Densest packings on the hyperkagome lattice that avoid given separations

The infinite hyperkagome lattice has sites (1,−1,−1), (2,0,−1), (−1,1,−1), (1,0,0), (0,1,0), (−1,2,0), (−1,−1,1), (0,0,1), (2,2,1), (0,−1,2), (2,1,2), (1,2,2), repeated with periods (4,0,0), (0,4,0) and (0,0,4), with metric R² = x² + y² + z². Each site has an occupation n = 0 or 1. Pairs fall into symmetry classes, and no two particles may form a pair of an excluded class.

class | R² | example | pairs per site
2″ | 6 | (0,1,0) to (2,2,1) | 1
2‴ | 6 | (1,0,0) to (2,2,1) | 1
3″ | 8 | (0,0,1) to (2,2,1) | 1
4 | 10 | (−3,0,0) to (0,0,1) | 2

Bound the greatest density θ of this hard-core gas, over all configurations, when the excluded classes are {2‴}, {2″, 2‴}, {2″, 2‴, 3″} or {2″, 2‴, 3″, 4}.

An inequality that holds in every state of a small cluster can be averaged over all the cluster's symmetry images. That makes it a linear constraint on θ = ⟨n⟩ and on each class's P = ⟨nᵢnⱼ⟩ in any configuration, periodic or not. Below, a, b, c, … are the values on a cluster's sites, in order, and brackets give the classes of their pairs.

Excluding {2‴}.
On the pair a (1,0,0), b (2,2,1) [excluded], ⟨(1−a)(1−b)⟩ = 1 − 2θ ≥ 0. Hence θ ≤ 1/2.
With particles only at (3,2,0), (0,0,1), (2,2,1), (3,3,1), (1,2,2), (3,1,3), with periods (4,0,0), (0,4,0), (0,0,4) (12-site cell, space group R3), θ = 1/2 is attained.

Excluding {2″, 2‴}.
On the equilateral triangle a (1,0,0), b (3,−1,1), c (2,1,2) [all pairs excluded], only one particle fits, so 1 − 3θ ≥ 0. Hence θ ≤ 1/3.
With particles only at (0,0,1), (2,2,1), (3,3,1), (0,3,2), with periods (4,0,0), (0,4,0), (0,0,4) (12-site cell, space group P1), θ = 1/3 is attained.

Excluding {2″, 2‴, 3″}. The bound θ ≤ 1/3 still holds.
With particles only at (2,1,2), (1,2,2), (2,0,3), (1,3,3), with periods (4,0,0), (0,4,0), (0,0,4) (12-site cell, space group P4₁), θ = 1/3 is attained.

Excluding {2″, 2‴, 3″, 4}.
On (2,0,−1), (1,0,0), (0,1,0) [ab, bc in a further class 1, with R² = 2; ac in a further class 2, with R² = 6], the integer N = a−b+c has ⟨N⟩ = θ and ⟨N²⟩ = 3θ − 4P₁ + 2P₂, so N(N−1) ≥ 0 gives θ − 2P₁ + P₂ ≥ 0. On the tetrahedron a (−1,−2,0), b (1,0,0), c (2,−2,1), d (0,0,1) [ac, bc excluded; bd in 1; ad in 2; ab, cd in a further class 3, with R² = 8], N = a+b+c−d has ⟨N⟩ = 2θ and ⟨N²⟩ = 4θ − 2P₁ − 2P₂, so N(N−1) ≥ 0 gives θ − P₁ − P₂ ≥ 0. On a (1,0,0), b (3,−1,1), c (0,0,1), d (2,2,1), e (2,1,2) [ab, ad, ae, bc, bd, be, cd, ce excluded; ac, de in 1], N = a+b+c+d+e has ⟨N⟩ = 5θ and ⟨N²⟩ = 5θ + 4P₁, so (N−1)(N−2) ≥ 0 gives 1 − 5θ + 2P₁ ≥ 0. Adding these three with weights 2, 2 and 3 cancels P₁ and P₂ and leaves 3 − 11θ ≥ 0. Hence θ ≤ 3/11.
With particles only at (0,1,0), (−1,2,0), (−2,2,1), (−1,3,1), (−2,1,2), (0,3,2), with periods (4,4,0), (4,0,4), (0,4,4) (24-site cell, space group R3), θ = 1/4, which is 1/44 short.

excluded classes | sites in the largest cluster that the bound uses | upper bound | packing's density | gap relative to that density
{2‴} | 2 | 1/2 | 1/2 | 0
{2″, 2‴} | 3 | 1/3 | 1/3 | 0
{2″, 2‴, 3″} | 3 | 1/3 | 1/3 | 0
{2″, 2‴, 3″, 4} | 5 | 3/11 | 1/4 | 9.1%